Temple's inequality by Wick ordering in two dimensions

(a) A particle in two dimensions has H = −∇² + V with V = x⁴/10 + 4x² + xy/4 + 4y² (ħ²/2m = 1). E₀ is its lowest energy. Enclose E₀ from the mean and variance of H in a Gaussian.
(b) As in (a), with V = x⁴/5 + 4x² + xy/4 + 4y².
(c) As in (a), with V = x⁴ + 4x² + xy/4 + 4y².

Bounds are rounded outwards (lower ones down, upper ones up), and energy variances are rounded up. Gaps and percentages come from the rounded numbers as printed.

(a) The ground state is unchanged by every reversal of coordinates that keeps V; let E₁ be the next such level. With V₀ = 4x² + 81y²/25,
  V − V₀ = (1/10)(x² − 5/2)² + (1/2)(x + y/4)² + 583y²/800 − 5/8
V₀'s first such excited state is the one that grows as y² times its Gaussian, at 2 + 9/5 + 18/5 + 18/5 = 11, so E₁ ≥ 11 − 5/8 = 83/8 = ρ. If E₁ ≥ ρ, then (H − E₀)(H − ρ) ≥ 0, so a state of mean energy η < ρ and variance σ² gives Temple's bounds η − σ²/(ρ − η) ≤ E₀ ≤ η.

If a Gaussian φ² gives x the variance α, the Wick powers :x²: = x² − α, :x³: = x³ − 3αx and :x⁴: = x⁴ − 6αx² + 3α² are orthogonal, with ⟨(:xⁿ:)²⟩ = n!αⁿ. Mixed powers are their products. In them, the constant term of Hφ/φ is η and the rest gives σ².

Take φ = e^(−x² − y²), with variances (1/4, 1/4). Then
  Hφ/φ = x⁴/10 + xy/4 + 4
    = (1/10):x⁴: + (3/20):x²: + (1/4):xy: + 643/160
  σ² = (1/10)²(3/32) + (3/20)²(1/8) + (1/4)²(1/16) ≤ 0.00766
with 51% of that from :xy:. So η = 643/160 and E₀ ≥ 643/160 − 0.00766/(83/8 − 643/160) > 4.01754.

So 4.01754 ≤ E₀ ≤ 4.01875, a gap of 0.030% of the zero-point energy. Numerically (uncertified) E₀ ≈ 4.017884. On the same scale the lower bound misses it by under 0.01%, and the upper by 0.022%.

(b) With V₀ = 4x² + 81y²/25,
  V − V₀ = (1/5)(x² − 5/4)² + (1/2)(x + y/4)² + 583y²/800 − 5/16
V₀'s first such excited state is the one that grows as y² times its Gaussian, at 2 + 9/5 + 18/5 + 18/5 = 11, so E₁ ≥ 11 − 5/16 > 53/5 = ρ.

Take φ = e^(−x² − y²), with variances (1/4, 1/4). Then
  Hφ/φ = x⁴/5 + xy/4 + 4
    = (1/5):x⁴: + (3/10):x²: + (1/4):xy: + 323/80
  σ² = (1/5)²(3/32) + (3/10)²(1/8) + (1/4)²(1/16) ≤ 0.019
with 59% of that from :x²:. So η = 323/80 and E₀ ≥ 323/80 − 0.019/(53/5 − 323/80) > 4.03460.

Take φ = e^(−33x²/32 − y²), with variances (8/33, 1/4). Then
  Hφ/φ = x⁴/5 − 65x²/256 + xy/4 + 65/16
    = (1/5):x⁴: + (521/14080):x²: + (1/4):xy: + 78141/19360
  σ² = (1/5)²(32768/395307) + (521/14080)²(128/1089) + (1/4)²(2/33) ≤ 0.00727
with 52% of that from :xy:. So η = 78141/19360 and E₀ ≥ 78141/19360 − 0.00727/(53/5 − 78141/19360) > 4.03510.

So 4.03510 ≤ E₀ ≤ 4.03621, a gap of 0.028% of the zero-point energy. Numerically (uncertified) E₀ ≈ 4.035539. On the same scale the lower bounds 4.03460 and 4.03510 miss it by 0.023% and 0.011%, and the upper bounds 4.03750 and 4.03621 by 0.049% and 0.017%.

(c) With V₀ = 121x²/25 + 81y²/25,
  V − V₀ = (x² − 44/75)² + (1/3)(x + 3y/8)² + 1141y²/1600 − 1936/5625
V₀'s first such excited state is the one that grows as y² times its Gaussian, at 11/5 + 9/5 + 18/5 + 18/5 = 56/5, so E₁ ≥ 56/5 − 1936/5625 > 54/5 = ρ.

Take φ = e^(−5x²/4 − y²), with variances (1/5, 1/4). Then
  Hφ/φ = x⁴ − 9x²/4 + xy/4 + 9/2
    = :x⁴: − (21/20):x²: + (1/4):xy: + 417/100
  σ² = (24/625) + (21/20)²(2/25) + (1/4)²(1/20) ≤ 0.13
with 68% of that from :x²:. So η = 417/100 and E₀ ≥ 417/100 − 0.13/(54/5 − 417/100) = 21167/5100 > 4.1503.

Take φ = e^(−7x²/6 − y²), with variances (3/14, 1/4). Then
  Hφ/φ = x⁴ − 13x²/9 + xy/4 + 13/3
    = :x⁴: − (10/63):x²: + (1/4):xy: + 2447/588
  σ² = (243/4802) + (10/63)²(9/98) + (1/4)²(3/56) ≤ 0.0563
with 90% of that from :x⁴:. So η = 2447/588 and E₀ ≥ 2447/588 − 0.0563/(54/5 − 2447/588) > 4.1530.

So 4.1530 ≤ E₀ ≤ 4.1616, a gap of 0.21% of the zero-point energy. Numerically (uncertified) E₀ ≈ 4.15842. On the same scale the lower bounds 4.1503 and 4.1530 miss it by 0.20% and 0.13%, and the upper bounds 4.1700 and 4.1616 by 0.28% and 0.076%.